Ising model on the rectangular lattice, with J₁, J₂, J₃, J₄, J₅ and J₆

The infinite rectangular lattice consists of the integer points (x, y), with metric R² = x² + 2y². Each site has a spin σ = ±1, and H = Σ J σᵢσⱼ, counting each pair once, with couplings labelled by symmetry class.

class | R² | example | pairs per site
1 | 1 | (0,0) to (1,0) | 1
2 | 2 | (0,0) to (0,1) | 1
3 | 3 | (0,0) to (1,1) | 2
4 | 4 | (0,0) to (2,0) | 1
5 | 6 | (0,0) to (2,1) | 2
6 | 8 | (0,0) to (0,2) | 1

Bound the ground-state energy per site, E₀, for (J₁, J₂, J₃, J₄, J₅, J₆) = (−10, 3, 1, 1, −3, 4), (−10, −8, 7, 2, −2, 1), (3, −3, 1, 1, 2, 1), (4, 1, 2, 2, 1, −1), (−12, 2, −7, 4, 5, 4), (12, −8, −3, 10, −4, 2), (3, 1, 2, 1, 1, 1) and (3, 2, 1, 1, −1, −1).

With spatial averages C = ⟨σᵢσⱼ⟩, the energy per site is E = J₁C₁ + J₂C₂ + 2J₃C₃ + J₄C₄ + 2J₅C₅ + J₆C₆. An inequality that holds in every state of a small cluster can be averaged over all the cluster's symmetry images. That makes it a linear constraint on these moments in any configuration, periodic or not. Below, a, b, c, … are the values on a cluster's sites, in order, and brackets give the classes of their pairs. Each step adds a constraint that the last optimum violates, and minimizes E again. The steps were picked from a wider search, with the final certificate known.

For (−10, 3, 1, 1, −3, 4), E = −10C₁ + 3C₂ + 2C₃ + C₄ − 6C₅ + 4C₆. Term by term, E ≥ −26 at the moments (C₁, C₂, C₃, C₄, C₅, C₆) = (1, −1, −1, −1, 1, −1).
On the triangle a (0,0), b (2,1), c (0,2) [ab, bc in class 5; ac in 6], ⟨(a−b+c)²⟩ = 3 − 4C₅ + 2C₆ ≥ 1, as the sum is odd, so L₁ = 1 − 2C₅ + C₆ ≥ 0. It was −2 at the last optimum; now linear programming gives E ≥ −20 at (1, −1, −1, −1, 0, −1).
On the straight row a (0,0), b (1,0), c (2,0) [ab, bc in 1; ac in 4], (a−b+c)² ≥ 1 gives L₂ = 1 − 2C₁ + C₄ ≥ 0. It was −2; now E ≥ −18 at (1, −1, −1, 1, 0, −1).
On (0,0), (2,0), (0,1) [ac in 2; ab in 4; bc in 5], (a−b+c)² ≥ 1 gives L₃ = 1 + C₂ − C₄ − C₅ ≥ 0. It was −1; now E ≥ −15 at (1, 0, −1, 1, 0, −1).
On (0,0), (1,0), (0,1) [ab in 1; ac in 2; bc in 3], (b+c−a)² ≥ 1 gives L₄ = 1 − C₁ − C₂ + C₃ ≥ 0. It was −1; now E ≥ −43/3 at (2/3, −2/3, −1, 1/3, 0, −1).
On (0,0), (0,1), (0,2) [ab, bc in 2; ac in 6], (a+b+c)² ≥ 1 gives L₅ = 1 + 2C₂ + C₆ ≥ 0. It was −4/3; now E ≥ −13 at (1, 0, 0, 1, 0, −1).
The certificate is E + 13 = (9/4)L₁ + (5/2)L₂ + (3/2)L₃ + 2L₄ + (7/4)L₅ + 3(1 − C₁), in which no term is negative. From above, a search of periodic cells suggests σ = −1 only where y ≡ 0, 1 mod 4 (4-site cell). Per cell 0 of 4, 2 of 4, 4 of 8, 0 of 4, 4 of 8 and 4 of 4 pairs are antiparallel, which matches the optimum, so E₀ = −13.
Relative to the ordering energy (a uniformly random configuration’s energy minus this one’s), 13, the gap went 100%, 54%, 38%, 15%, 10%, 0, and dropping one constraint reopens it to 23% (L₁), 38% (L₂), 23% (L₃), 15% (L₄) or 10% (L₅). For general couplings the multipliers are (2J₆ − J₂ − 2J₃ − 2J₅)/4 on L₁, (J₂ + 2J₃ + 2J₄ − 2J₅ − 2J₆)/2 on L₂, (J₂ + 2J₃ − 2J₅ − 2J₆)/2 on L₃, 2J₃ on L₄, (J₂ + 2J₃ + 2J₅ + 2J₆)/4 on L₅ and 2J₅ + 2J₆ − J₁ − J₂ − 4J₃ − 2J₄ on (1 − C₁). Varying J₆ alone, the proof holds for 5/2 ≤ J₆ ≤ 11/2.

For (−10, −8, 7, 2, −2, 1), E = −10C₁ − 8C₂ + 14C₃ + 2C₄ − 4C₅ + C₆. With L₁ to L₅, E ≥ −19 at (0, 0, −1, −1, 1, 1).
On (0,0), (1,0), (2,1) [ab in 1; bc in 3; ac in 5], (b+c−a)² ≥ 1 gives L₆ = 1 − C₁ + C₃ − C₅ ≥ 0. It was −1; now E ≥ −17 at (0, 0, −1, −1, 0, −1).
On (0,0), (2,0), (1,1) [ac, bc in 3; ab in 4], (a+b+c)² ≥ 1 gives L₇ = 1 + 2C₃ + C₄ ≥ 0. It was −2; now E ≥ −13 at (1/2, 0, −1/2, 0, 0, −1).
The certificate is E + 13 = L₁ + 8L₄ + 2L₆ + 2L₇. Take σ = −1 only where x ≡ 0 mod 2 (2-site cell). Per cell 2 of 2, 0 of 2, 4 of 4, 0 of 2, 0 of 4 and 0 of 2 pairs are antiparallel, and the moments are (−1, 1, −1, 1, 1, 1), so E₀ = −13.
Relative to the ordering energy, 13, the gap went 46%, 31%, 0, and dropping one constraint reopens it to 15% (L₁), 108% (L₄), 15% (L₆) or 31% (L₇). The simpler choice of σ = +1 everywhere has moments (1, 1, 1, 1, 1, 1), so the certificate's nonzero term is L₇ = 4, and it lies 2·4 = 8 above the lower bound.

For (3, −3, 1, 1, 2, 1), E = 3C₁ − 3C₂ + 2C₃ + C₄ + 4C₅ + C₆. With L₁ to L₇, E ≥ −12 at (−1, 1, −1, 1, −1, −1).
On the sites of L₆, (a+b+c)² ≥ 1 gives L₈ = 1 + C₁ + C₃ + C₅ ≥ 0. It was −2; now E ≥ −10 at (−1, 1, 1, −1, −1, −1).
On the sites of L₁, (a+b+c)² ≥ 1 gives L₉ = 1 + 2C₅ + C₆ ≥ 0. It was −2; now E ≥ −8 at (−1, 1, 0, −1, 0, −1).
On the sites of L₄, (a+b−c)² ≥ 1 gives L₁₀ = 1 + C₁ − C₂ − C₃ ≥ 0. It was −1; now E ≥ −7 at (0, 1, 0, −1, −1, 1).
The certificate is E + 7 = (1/2)L₇ + 2L₈ + L₉ + L₁₀ + 2(1 − C₂) + (1/2)(1 + C₄). Take σ = −1 only where x ≡ 0, 1 mod 4 (4-site cell). Per cell 2 of 4, 0 of 4, 4 of 8, 4 of 4, 8 of 8 and 0 of 4 pairs are antiparallel, which matches the optimum, so E₀ = −7.
Relative to the ordering energy, 7, the gap went 71%, 43%, 14%, 0, and dropping one constraint reopens it to 7.1% (L₇), 43% (L₈), 29% (L₉) or 14% (L₁₀). As C₁ = (1/2)L₇ + L₁₀ − (1 − C₂) − (1/2)(1 + C₄), any configuration within ε of E₀ has −ε ≤ C₁ ≤ ε.

For (4, 1, 2, 2, 1, −1), E = 4C₁ + C₂ + 4C₃ + 2C₄ + 2C₅ − C₆. With L₁ to L₁₀, E ≥ −8 at (−1, −1, 0, −1, 0, 1).
On the sites of L₂, (a+b+c)² ≥ 1 gives L₁₁ = 1 + 2C₁ + C₄ ≥ 0. It was −2; now E ≥ −6 at (−1/2, −1, −1/2, 0, 0, 1).
On the sites of L₄, (a+b+c)² ≥ 1 gives L₁₂ = 1 + C₁ + C₂ + C₃ ≥ 0. It was −1, but (0, −1, 0, −1, −1, 1) still reaches −6.
On the sites of L₃, (a+b+c)² ≥ 1 gives L₁₃ = 1 + C₂ + C₄ + C₅ ≥ 0. It was −2; now E ≥ −16/3 at (−1/3, −1/3, −1/3, −1/3, −1/3, 1).
On a (0,0), b (1,0), c (2,0), d (0,1), e (1,1) [ab, bc, de in 1; ad, be in 2; ae, bd, ce in 3; ac in 4; cd in 5], ⟨(a+b+c+d+e)²⟩ = 5 + 6C₁ + 4C₂ + 6C₃ + 2C₄ + 2C₅ ≥ 1, so L₁₄ = 2 + 3C₁ + 2C₂ + 3C₃ + C₄ + C₅ ≥ 0. It was −4/3; now E ≥ −24/5 at (−1/5, 1/5, −1/5, −3/5, −3/5, 1).
On a (0,0), b (1,0), c (2,0), d (0,1), e (2,1) [ab, bc in 1; ad, ce in 2; bd, be in 3; ac, de in 4; ae, cd in 5], ⟨(a+b+c+d+e)²⟩ = 5 + 4C₁ + 4C₂ + 4C₃ + 4C₄ + 4C₅ ≥ 1, so L₁₅ = 1 + C₁ + C₂ + C₃ + C₄ + C₅ ≥ 0. It was −2/5; now E ≥ −14/3 at (−1/3, 1/3, −1/3, −1/3, −1/3, 1).
The certificate is E + 14/3 = (2/3)L₇ + (4/3)L₈ + (2/3)L₁₁ + (1/3)L₁₄ + (1/3)L₁₅ + (1 − C₆). Take σ = −1 only where 2x + 3y ≡ 0, 1, 4 mod 6 (6-site cell). Per cell 4 of 6, 2 of 6, 8 of 12, 4 of 6, 8 of 12 and 0 of 6 pairs are antiparallel, which matches the optimum, so E₀ = −14/3.
Relative to the ordering energy, 14/3, the gap went 71%, 29%, 29%, 14%, 2.9%, 0, and dropping one constraint reopens it to 11% (L₇), 29% (L₈), 11% (L₁₁), 7.1% (L₁₄) or 2.9% (L₁₅). For general couplings the multipliers are (4J₃ + 2J₄ − J₁ − 2J₂ − 2J₅)/6 on L₇, (J₁ − 4J₂ + 2J₃ − 2J₄ + 8J₅)/6 on L₈, (J₁ − J₂ − J₃ + J₄ − J₅)/3 on L₁₁, (J₁ + 2J₂ + 2J₃ − 2J₄ − 4J₅)/6 on L₁₄, (J₂ + 2J₄ + 4J₅ − J₁ − 2J₃)/3 on L₁₅ and −J₆ on (1 − C₆). Varying J₆ alone, the proof holds for J₆ ≤ 0. Above 0 the structure is beaten by σ = −1 only where 2x − y ≡ 0, 1, 2 mod 6 (6-site cell), with moments (−1/3, 1/3, −1/3, −1/3, −1/3, −1/3).

For (−12, 2, −7, 4, 5, 4), E = −12C₁ + 2C₂ − 14C₃ + 4C₄ + 10C₅ + 4C₆. With L₁ to L₁₅, E ≥ −30 at (1, −1, 1, 1, −1, 1).
On the sites of L₆, (a−b+c)² ≥ 1 gives L₁₆ = 1 − C₁ − C₃ + C₅ ≥ 0. It was −2; now E ≥ −22 at (0, 0, 1, −1, 0, −1).
On (0,0), (1,1), (0,2) [ab, bc in 3; ac in 6], (a−b+c)² ≥ 1 gives L₁₇ = 1 − 2C₃ + C₆ ≥ 0. It was −2; now E ≥ −46/3 at (1/3, −1/3, 1/3, −1/3, −1/3, −1/3).
On a (0,−1), b (−1,0), c (0,0), d (1,0), e (0,1) [bc, cd in 1; ac, ce in 2; ab, ad, be, de in 3; bd in 4; ae in 6], ⟨(a−b+c−d+e)²⟩ = 5 − 4C₁ + 4C₂ − 8C₃ + 2C₄ + 2C₆ ≥ 1, so L₁₈ = 2 − 2C₁ + 2C₂ − 4C₃ + C₄ + C₆ ≥ 0. It was −4/3; now E ≥ −15 at (0, 1/2, 1/2, −1, −1/2, 0).
On the sites of L₇, (a+b−c)² ≥ 1 gives L₁₉ = 1 − 2C₃ + C₄ ≥ 0. It was −1; now E ≥ −14 at (1/3, 1/3, 1/3, −1/3, −1/3, −1/3).
The certificate is E + 14 = 2L₂ + 2L₉ + 6L₁₆ + L₁₇ + L₁₈ + L₁₉. Take σ = −1 only where x − y ≡ 0, 1, 2 mod 6 (6-site cell). Per cell 2 of 6, 2 of 6, 4 of 12, 4 of 6, 8 of 12 and 4 of 6 pairs are antiparallel, which matches the optimum, so E₀ = −14.
Relative to the ordering energy, 14, the gap went 114%, 57%, 9.5%, 7.1%, 0, and dropping one constraint reopens it to 14% (L₂), 14% (L₉), 86% (L₁₆), 7.1% (L₁₇), 9.5% (L₁₈) or 7.1% (L₁₉). The simpler choice of σ = −1 only where y ≡ 0, 1 mod 4 (4-site cell) has moments (1, 0, 0, 1, 0, −1), so the certificate's nonzero term is L₁₉ = 2, and it lies 2 above the lower bound.

For (12, −8, −3, 10, −4, 2), E = 12C₁ − 8C₂ − 6C₃ + 10C₄ − 8C₅ + 2C₆. With L₁ to L₁₉, E ≥ −24 at (0, 1, 0, −1, 1, 1).
On the sites of L₃, (a+b−c)² ≥ 1 gives L₂₀ = 1 − C₂ + C₄ − C₅ ≥ 0. It was −2; now E ≥ −46/3 at (−1/3, 1/3, 1/3, −1/3, 1/3, −1/3).
On the sites of L₁₅, ⟨(a+b+c−d−e)²⟩ = 5 + 4C₁ − 4C₂ − 4C₃ + 4C₄ − 4C₅ ≥ 1, so L₂₁ = 1 + C₁ − C₂ − C₃ + C₄ − C₅ ≥ 0. It was −2/3; now E ≥ −13 at (−1/2, 1, −1/2, 0, 0, −1).
On the sites of L₅, (a−b+c)² ≥ 1 gives L₂₂ = 1 − 2C₂ + C₆ ≥ 0. It was −2; now E ≥ −12 at (0, 0, 0, −1, 0, −1).
The certificate is E + 12 = (1/2)L₁ + (1/2)L₇ + (5/2)L₁₁ + 7L₂₁ + (1/2)L₂₂ + (1 + C₆). Take σ = −1 only where x − y ≡ 0, 1 mod 4 (4-site cell). Per cell 2 of 4, 2 of 4, 4 of 8, 4 of 4, 4 of 8 and 4 of 4 pairs are antiparallel, which matches the optimum, so E₀ = −12.
Relative to the ordering energy, 12, the gap went 100%, 28%, 8.3%, 0, and dropping one constraint reopens it to 8.3% (L₁), 8.3% (L₁₁), 28% (L₂₁) or 8.3% (L₂₂). Dropping just L₇ costs nothing. For general couplings the multipliers are (J₁ + 2J₃ − 2J₄ − 4J₅)/4 on L₁, (2J₃ + 2J₄ − J₁)/4 on L₇, (3J₁ + 2J₃ − 2J₄)/4 on L₁₁, (2J₄ − J₁ − 2J₃)/2 on L₂₁, (J₁ − 2J₂ + 2J₃ − 2J₄)/4 on L₂₂ and (J₂ + 2J₄ + 2J₅ + 2J₆ − J₁ − 2J₃)/2 on (1 + C₆). Varying J₅ alone, the proof holds for −5 ≤ J₅ ≤ −7/2. Below −5 the structure is beaten by σ = −1 only where x ≡ 0 mod 2 (2-site cell), with moments (−1, 1, −1, 1, 1, 1).

For (3, 1, 2, 1, 1, 1), E = 3C₁ + C₂ + 4C₃ + C₄ + 2C₅ + C₆. With L₁ to L₂₂, E ≥ −4 at (0, 0, −1, 1, 0, −1).
On the sites of L₁₇, (a+b+c)² ≥ 1 gives L₂₃ = 1 + 2C₃ + C₆ ≥ 0. It was −2; now E ≥ −10/3 at (−1/3, 1/3, −1/3, −1/3, −1/3, −1/3).
The certificate is E + 10/3 = (1/6)L₇ + (1/2)L₈ + (1/3)L₉ + (5/6)L₁₄ + (1/3)L₂₂ + (1/3)L₂₃. Take σ = −1 only where 2x − y ≡ 0, 1, 2 mod 6 (6-site cell). Per cell 4 of 6, 2 of 6, 8 of 12, 4 of 6, 8 of 12 and 4 of 6 pairs are antiparallel, which matches the optimum, so E₀ = −10/3.
Relative to the ordering energy, 10/3, the gap went 20%, 0, and dropping one constraint reopens it to 13% (L₈), 5.0% (L₉), 8.0% (L₁₄) or 20% (L₂₃). Dropping just L₇ or L₂₂ costs nothing. As C₄ = −1/3 + (2/3)L₇ − L₈ + (1/3)L₉ + (1/3)L₁₄ + (1/3)L₂₂ − (2/3)L₂₃, any configuration within ε of E₀ has −1/3 − 2ε ≤ C₄ ≤ −1/3 + 4ε.

For (3, 2, 1, 1, −1, −1), E = 3C₁ + 2C₂ + 2C₃ + C₄ − 2C₅ − C₆. With L₁ to L₂₃, E ≥ −6 at (0, −1, 0, −1, 1, 1).
The certificate is E + 6 = (3/2)L₃ + L₇ + (3/2)L₁₁ + (1/2)(1 + C₂) + (1/2)(1 − C₅) + (1 − C₆). Take σ = −1 only where x + 2y ≡ 0, 1 mod 4 (4-site cell). Per cell 2 of 4, 4 of 4, 4 of 8, 4 of 4, 0 of 8 and 0 of 4 pairs are antiparallel, which matches the optimum, so E₀ = −6.
The simpler choice of σ = −1 only where x ≡ 0 mod 2 (2-site cell) has moments (−1, 1, −1, 1, 1, 1), so the certificate's nonzero term is 1 + C₂ = 2, and it lies (1/2)·2 = 1 above the lower bound.

The searches whose results were kept took 0.4 s.